A sum of squares for two coupled anharmonic coordinates

(a) A particle in two dimensions has H = −∇² + V with V = x⁴ + x³y/2 + y⁴/2 + x²/4 (ħ²/2m = 1). E₀ is its lowest energy. Enclose E₀ between a sum of squares and a Gaussian.
(b) As in (a), with V = 2x⁴ + x³y/2 + y⁴/2 + x²/4.
(c) As in (a), with V = 4x⁴ + x³y/2 + y⁴/2 + x²/4.

Bounds are rounded outwards (lower ones down, upper ones up). Gaps and percentages come from the rounded numbers as printed.

(a) For any real vector field W, H = ΣAᵢ†Aᵢ + U with Aᵢ = ∂ᵢ + Wᵢ and U = V + div W − |W|². So E₀ ≥ min U.

W = (3x/4, 3y/4) has div W = 3/2 and |W|² = 9x²/16 + 9y²/16, so
  U = x⁴ + x³y/2 + y⁴/2 − 5x²/16 − 9y²/16 + 3/2
    = (x² + xy/4 − y²/8 − 5/32)² + (31/64)(2xy/31 + y² − 77/124)² + (23/124)(xy + 29/92)² + 935/736
and E₀ ≥ 935/736 > 1.270.

W = (x + y/20, x/20 + 3y/4) has div W = 7/4 and |W|² = 401x²/400 + 7xy/40 + 113y²/200, so
  U = x⁴ + x³y/2 + y⁴/2 − 301x²/400 − 7xy/40 − 113y²/200 + 7/4
    = (x² + xy/4 − y²/16 − 61/160)² + (127/256)(4xy/127 + y² − 3969/6350)² + (63/1016)(xy + 71/350)² + (1/100)(x + y/2)² + y²/200 + 4929/3500
and E₀ ≥ 4929/3500 > 1.408.

Upper bound. Let ψ² be Gaussian with covariance C = [[α, κ], [κ, β]] and mean 0, so that its kinetic energy is tr C⁻¹/4. Here ⟨V⟩ = 3α² + 3ακ/2 + 3β²/2 + α/4. With α = 1/3, β = 1/2 and κ = 0, E₀ ≤ (3/4 + 1/2) + (1/3 + 3/8 + 1/12) = 49/24 < 2.042.

So 1.408 ≤ E₀ ≤ 2.042, a gap of 32% of the zero-point energy. Numerically (uncertified) E₀ ≈ 1.9822. On the same scale the lower bounds 1.270 and 1.408 miss it by 36% and 29%, and the upper by 3.0%.

(b) W = (x, y) has div W = 2 and |W|² = x² + y², so
  U = 2x⁴ + x³y/2 + y⁴/2 − 3x²/4 − y² + 2
    = 2(x² + xy/8 − y²/16 − 3/16)² + (63/128)(2xy/63 + y² − 67/63)² + (55/252)(xy + 16/55)² + 149/110
and E₀ ≥ 149/110 > 1.354.

W = (4x/3, 2y/3) has div W = 2 and |W|² = 16x²/9 + 4y²/9, so
  U = 2x⁴ + x³y/2 + y⁴/2 − 55x²/36 − 4y²/9 + 2
    = 2(x² + xy/8 − y²/8 − 55/144)² + (15/32)(xy/15 + y² − 61/90)² + (7/15)(xy + 1/4)² + 1897/1296
and E₀ ≥ 1897/1296 > 1.463.

W = (5x/4 + y/20, x/20 + 3y/4) has div W = 2 and |W|² = 313x²/200 + xy/5 + 113y²/200, so
  U = 2x⁴ + x³y/2 + y⁴/2 − 263x²/200 − xy/5 − 113y²/200 + 2
    = 2(x² + xy/8 − y²/16 − 263/800)² + (63/128)(2xy/63 + y² − 2071/3150)² + (55/252)(xy − 19/550)² + 21599/13750
and E₀ ≥ 21599/13750 > 1.570.

Upper bound. Here ⟨V⟩ = 6α² + 3ακ/2 + 3β²/2 + α/4. With α = 1/4, β = 1/2 and κ = 0, E₀ ≤ (1 + 1/2) + (3/8 + 3/8 + 1/16) = 37/16 < 2.313.

So 1.570 ≤ E₀ ≤ 2.313, a gap of 33% of the zero-point energy. Numerically (uncertified) E₀ ≈ 2.2447. On the same scale the lower bounds 1.354, 1.463 and 1.570 miss it by 40%, 35% and 30%, and the upper by 3.0%.

(c) W = (x, y) has div W = 2 and |W|² = x² + y², so
  U = 4x⁴ + x³y/2 + y⁴/2 − 3x²/4 − y² + 2
    = 4(x² + xy/16 − y²/16 − 3/32)² + (31/64)(xy/31 + y² − 67/62)² + (15/31)(xy + 1/12)² + 67/48
and E₀ ≥ 67/48 > 1.39.

W = (4x/3, 2y/3) has div W = 2 and |W|² = 16x²/9 + 4y²/9, so
  U = 4x⁴ + x³y/2 + y⁴/2 − 55x²/36 − 4y²/9 + 2
    = 4(x² + xy/16 − y²/32 − 2/9)² + (127/256)(2xy/127 + y² − 64/127)² + (119/508)(xy + 16/63)² + x²/4 + 314/189
and E₀ ≥ 314/189 > 1.66.

W = (3x/2, 3y/4) has div W = 9/4 and |W|² = 9x²/4 + 9y²/16, so
  U = 4x⁴ + x³y/2 + y⁴/2 − 2x² − 9y²/16 + 9/4
    = 4(x² + xy/16 − y²/32 − 1/4)² + (127/256)(2xy/127 + y² − 80/127)² + (119/508)(xy + 137/476)² + 13585/7616
and E₀ ≥ 13585/7616 > 1.78.

Upper bound. Here ⟨V⟩ = 12α² + 3ακ/2 + 3β²/2 + α/4. With α = 1/5, β = 2/5 and κ = 0, E₀ ≤ (5/4 + 5/8) + (12/25 + 6/25 + 1/20) = 529/200 < 2.65.

So 1.78 ≤ E₀ ≤ 2.65, a gap of 34% of the zero-point energy. Numerically (uncertified) E₀ ≈ 2.580. On the same scale the lower bounds 1.39, 1.66 and 1.78 miss it by 46%, 36% and 31%, and the upper by 2.7%.